Weighted cluster bounds for the spinless t–V model on the frustrated diamond chain at n = 1/2

Spinless fermions move on an infinite one-dimensional lattice with sites A, B and C in each cell. Each cell's bonds, with the far end's cell offset in brackets, are of two types:
  α (sides): A–B, A–C, B–A(1), C–A(1), with t = 1
  β (short diagonals): B–C, with t = −1
Coordination numbers are 4 for A, and 3 for B and C.

  H = Σ_bonds [−t T_ij + V q_i q_j],

with T_ij = c†_i c_j + h.c. and q_i = n_i − ½. Here V = 1.5. There are n = 1/2 fermions per site, or 3/2 per cell, and e is the ground-state energy per site. How well do clusters of 2 to 14 sites bound e from below?

Bounds are rounded outwards (lower ones down, upper ones up). Unless stated otherwise, gaps and percentages come from the printed numbers.

Single bonds. First write H as a sum of two-site operators h.
  α, 4 per cell (1 = A, 2 = B): h = −T_12 + 1.5 q_1 q_2. With N = 0 to 2 fermions the lowest levels are 0.375, −1.375 and 0.375.
  β, 1 per cell (1 = B, 2 = C): h = T_12 + 1.5 q_1 q_2. The levels are 0.375, −1.375 and 0.375.
The minima add, so e ≥ [4 × (−1.375) − 1.375]/3 ≥ −2.2917.

Upper bounds come from trial states. Uncorrelated sites, filled at random, have energy 0. A Hartree–Fock state with about equal densities on equivalent sites gives e ≤ −0.8506. Matrix-product states of bond dimension 16 and 40 give e ≤ −0.8532 and −0.8533. A gap is the distance from a lower bound to −0.8533, relative to the energy 0.8533 gained over the uncorrelated sites.

Anderson's clusters. Averaging a ground state over the lattice's symmetries keeps its energy and gives equivalent terms equal means. The equivalent sites are B ~ C. So if a cluster operator h has the same total coefficient, for each type of term, as one cell of H − μ Σ q_i, then 3e = ⟨h⟩, which is at least the lowest level λ of h over all sectors of particle number. Each bound has its own best μ, and a cluster's means refer to a mixture of the lowest states of h with the right density. The table gives the lower bound on e when each total is shared equally, and when the shares are optimized. Sites are named by position, so B1 is site B of cell 1.
row | sites | shape | bonds | largest sector | equal weights | optimized | gap | seconds
(a) | A0 B0 C0 | triangle | 2α 1β | 3 | −1.2154 | −1.2154 | 42% | <0.1
(b) | A0 B0 C0 A1 | two triangles | 4α 1β | 6 | −0.9841 | −0.9841 | 15% | <0.1
(c) | B0 C0 A1 B1 C1 | two triangles | 4α 2β | 10 | −1.0088 | −1.0088 | 18% | <0.1
(d) | A0 B0 C0 A1 B1 | two triangles, one dangling site | 5α 1β | 10 | −1.0523 | −0.9517 | 12% | <0.1
(e) | A0 B0 C0 A1 B1 C1 | three triangles | 6α 2β | 20 | −0.9701 | −0.9118 | 6.9% | 0.1
(f) | A0 B0 C0 A1 B1 C1 A2 | four triangles | 8α 2β | 35 | −0.9135 | −0.8880 | 4.1% | 0.1
(g) | B0 C0 A1 B1 C1 A2 B2 C2 | four triangles | 8α 3β | 70 | −0.9232 | −0.8919 | 4.5% | 0.3
(h) | A0 B0 C0 A1 B1 C1 A2 B2 | four triangles, one dangling site | 9α 2β | 70 | −1.0049 | −0.8880 | 4.1% | 0.4
(i) | A0 B0 C0 A1 B1 C1 A2 B2 C2 | five triangles | 10α 3β | 126 | −0.9338 | −0.8872 | 4.0% | 0.4
(j) | A0 B0 C0 A1 B1 C1 A2 B2 C2 A3 | six triangles | 12α 3β | 252 | −0.9045 | −0.8804 | 3.2% | 0.4
(k) | A0 B0 C0 A1 B1 C1 A2 B2 C2 A3 B3 C3 | seven triangles | 14α 4β | 924 | −0.9035 | −0.8748 | 2.5% | 2
(l) | B0 C0 A1 B1 C1 A2 B2 C2 A3 B3 C3 A4 B4 C4 | eight triangles | 16α 5β | 3432 | −0.9089 | −0.8737 | 2.4% | 4
(m) | A0 B0 C0 A1 B1 C1 A2 B2 C2 A3 B3 C3 A4 B4 | eight triangles, one dangling site | 17α 4β | 3432 | −0.9357 | −0.8732 | 2.3% | 5
With equal weights (c), (d), (g), (h), (i), (l) and (m) each lose to some smaller cluster. Optimized, (f) with 7 sites beats every equal-weight row.

Number the sites as listed, from 1. Row (d) has bonds α 12 13 24 34 45, β 23. Its optimized weights, at μ = −1.23, round to
  h = −1.64(T_12 + T_13)/2 − 1.9(T_24 + T_34)/2 − 0.46 T_45 + T_23 + 1.46(q_1 q_2 + q_1 q_3)/2 + 4.4(q_2 q_4 + q_3 q_4)/2 + 0.14 q_4 q_5 + 1.5 q_2 q_3 + 0.54 q_1 + 0.69 q_4 + 2.43(q_2 + q_3)/2 + 0.03 q_5.
With 0, 1, 2, … fermions the lowest levels are about 0.03, −2.54, −2.856, −2.855, −1.76, 3.72. The proved minimum gives e ≥ −2.8556/3 ≥ −0.9519. A separate certificate, not shown, has less rounded coefficients, and its own minimum over all particle numbers gives −0.9517.

Row (e) has bonds α 12 13 24 34 45 46, β 23 56. Its optimized weights, at μ = −1.15, round to
  h = −1.37(T_12 + T_13)/2 − 1.41(T_24 + T_34)/2 − 1.22(T_45 + T_46)/2 + 0.87 T_23 + 0.13 T_56 + 0.09(q_1 q_2 + q_1 q_3)/2 + 5.5(q_2 q_4 + q_3 q_4)/2 + 0.41(q_4 q_5 + q_4 q_6)/2 + 1.34 q_2 q_3 + 0.16 q_5 q_6 + 0.26 q_1 + 0.89 q_4 + 2.03(q_2 + q_3)/2 + 0.27(q_5 + q_6)/2.
The levels are about 0.15, −2.61, −2.735, −2.735, −2.735, −1.48, 3.60. The proved minimum gives e ≥ −2.7353/3 ≥ −0.9118.

Row (i) has bonds α 12 13 24 34 45 46 57 67 78 79, β 23 56 89. In its certificate, at μ = −1.19, h is the sum over rows of the coefficient times the average of the operators.
operators | equal share | mean at equal shares (uncertified) | optimized coefficient, rounded
T_ij on α bonds, total −4:
  T_12, T_13 | 1/5 | 0.53 | −0.59
  T_24, T_34 | 1/5 | 0.40 | −1.1
  T_45, T_46 | 1/5 | 0.30 | −1.28
  T_57, T_67 | 1/5 | 0.48 | −0.94
  T_78, T_79 | 1/5 | 0.41 | −0.09
T_ij on β bonds, total 1:
  T_23 | 1/3 | −0.32 | 0.41
  T_56 | 1/3 | −0.45 | 0.58
  T_89 | 1/3 | −0.59 | 0.01
q_i q_j on α bonds, total 6:
  q_1 q_2, q_1 q_3 | 1/5 | −0.13 | 0.4
  q_2 q_4, q_3 q_4 | 1/5 | −0.12 | 2
  q_4 q_5, q_4 q_6 | 1/5 | −0.09 | 2.21
  q_5 q_7, q_6 q_7 | 1/5 | −0.09 | 0.77
  q_7 q_8, q_7 q_9 | 1/5 | −0.07 | 0.62
q_i q_j on β bonds, total 1.5:
  q_2 q_3 | 1/3 | 0.02 | 0.56
  q_5 q_6 | 1/3 | −0.02 | 0.66
  q_8 q_9 | 1/3 | −0.09 | 0.28
q_i on A, total 1.19:
  q_1 | 1/3 | −0.09 | 0.23
  q_4 | 1/3 | −0.10 | 0.63
  q_7 | 1/3 | 0.05 | 0.33
q_i on B and C, total 2.38:
  q_2, q_3 | 1/3 | 0.09 | 1.05
  q_5, q_6 | 1/3 | 0.03 | 1.27
  q_8, q_9 | 1/3 | −0.05 | 0.06
The levels are about 0.09, −2.07, −2.60, −2.660, −2.660, −2.662, −2.52, −1.85, −0.05, 3.66. The proved minimum gives e ≥ −2.6620/3 ≥ −0.8874. A separate certificate with less rounded coefficients gives −0.8872. Equal weights let ⟨T_23⟩ exceed ⟨T_89⟩ by 0.27, and the optimum brings both to about −0.46.

Reweighting (i) gains 0.0466, or 58% of its gap at equal weights. By the unrounded bounds of separate runs, reweighting only q_i q_j gives 36% of that gain, only T_ij gives 33% and only q_i gives 19%. Reweighting all but q_i q_j gives 90%, all but T_ij gives 58% and all but q_i gives 53%.

The gap 0.0339 of (i) splits among the terms of H by the difference of their uncertified means:
term | coefficient per site | mean in the bound | in the best trial state | part of the gap
T_ij on α bonds | −4/3 | 0.3988 | 0.3163 | 0.1100
T_ij on β bonds | 1/3 | −0.4641 | −0.7629 | −0.0996
q_i q_j on α bonds | 2 | −0.0925 | −0.0559 | 0.0732
q_i q_j on β bonds | 0.5 | −0.0317 | −0.1314 | −0.0499
These approximate parts add up to 0.0337.

Result: −0.8732 ≤ e ≤ −0.8533, a gap of 2.3%. The lower bound comes from row (m), by a separate certificate that is not shown.